Is there a gap in a chain of 4 species with biased exchange?

Each site of an infinite chain has the states |0⟩, |1⟩, |2⟩, |3⟩, and H = Σhᵢ, where hᵢ acts on 2 consecutive sites as P₁ + P₂ + P₃ + P₄ + P₅ + P₆, with orthogonal projectors on
P₁: 2|01⟩ − 3|10⟩
P₂: |02⟩ − 4|20⟩
P₃: 2|12⟩ − 3|21⟩
P₄: |13⟩ − 2|31⟩
P₅: |23⟩ − 4|32⟩
P₆: the span of |11⟩, |22⟩, |33⟩
Bound Δ, the infimum of the positive spectrum over all finite defects and domain walls between zero-energy states.

All bounds are rounded outwards (lower ones down, upper ones up).

The moves conserve the counts N(1), N(2) and N(3). Up to period 3, the repeating patterns on which no term acts are 0, 03 and 003.

On 3 sites, h₁+h₂ splits the strings on which it acts into connected classes. Those with the lowest nonzero levels are:
001 010 100: [[4,−6,0], [−6,13,−6], [0,−6,9]]/13, eigenvalues 0, 7/13, 19/13
011 101 110 (and 2 more with this spectrum): [[17,−6,0], [−6,13,−6], [0,−6,22]]/13, eigenvalues 7/13, 19/13, 2
012 021 102 120 201 210: [[136,−102,−102,0,0,0], [−102,166,0,0,−52,0], [−102,0,166,−52,0,0], [0,0,−52,276,0,−102], [0,−52,0,0,276,−102], [0,0,0,−102,−102,306]]/221, characteristic polynomial x(x − 2)(2873x² − 5746x + 2536)², eigenvalues 0, 0.658 (×2), 1.34 (×2), 2
113 131 311 (and 1 more with this spectrum): [[6,−2,0], [−2,5,−2], [0,−2,9]]/5, eigenvalues 3/5, 7/5, 2
123 132 213 231 312 321: [[405,−260,−510,0,0,0], [−260,1261,0,0,−442,0], [−510,0,986,−442,0,0], [0,0,−442,949,0,−260], [0,−442,0,0,1224,−510], [0,0,0,−260,−510,1805]]/1105, characteristic polynomial x(x − 2)(221x² − 442x + 189)², eigenvalues 0, 0.619 (×2), 1.38 (×2), 2
130 301 310: [[13,0,−26], [0,20,−30], [−26,−30,97]]/65, characteristic polynomial x(65x² − 130x + 29), eigenvalues 0, (65 − 6√65)/65, (65 + 6√65)/65
230 302 320: [[1,0,−4], [0,1,−4], [−4,−4,32]]/17, eigenvalues 0, 1/17, 33/17

Lower bounds. Let εₘ be the least nonzero level of m consecutive terms with open ends. Terms more than 1 apart commute, so their products are ≥ 0, and ‖h‖ ≤ 1. Squaring the block and adding its translates, as Knabe did, then gives Δ ≥ (mεₘ − 1)/(m − 1), which no length below makes positive. A semidefinite program also looks for a γ for which H² − γH splits into positive m-term pieces and positive distant products, so Δ ≥ γ.
m | largest matrix | εₘ ≥ | in the class of | unknowns in the program | γ | seconds
2 | 6 | 1/17 | 230 | 8 | fails (≈ −0.051) | 0.03
3 | 12 | 0.0298 | 2300 | 101 | fails (≈ −0.0035) | 0.07
4 | 30 | 0.0234 | 12300 | – | not run | 0.07
5 | 90 | 0.0118 | 230300 | – | not run | 0.2

Upper bounds. H maps a finite defect in such patterns only to other shapes and positions of it, and any positive level among these is at least Δ (z is the Bloch phase per step, tried at ±1). A search of dozens of defects for low levels gave these examples:
- …000 1 000… only hops, in steps of 1. On it 13H = 13 − 6z − 6z⁻¹. At z = 1 this is 1/13.
- …0303 1 0303… and …3030 1 3030… form a closed class, which travels in steps of 2. On it 65H = [[97,−26−30z⁻¹], [−26−30z,33]]. At z = 1 the lowest level is (65 − 8√65)/65 ≤ 0.007723.
- …0303 2 0303… and …3030 2 3030… form a closed class, which travels in steps of 2. On it 17H = [[32,−4−4z⁻¹], [−4−4z,2]]. Its rank is 1 at z = 1, with null vector (1, 4), but 2 at z = −1. So a band rises continuously from zero, as about 0.11 times the squared change in wave number.

Hence Δ = 0, and no block of any length could give a positive bound.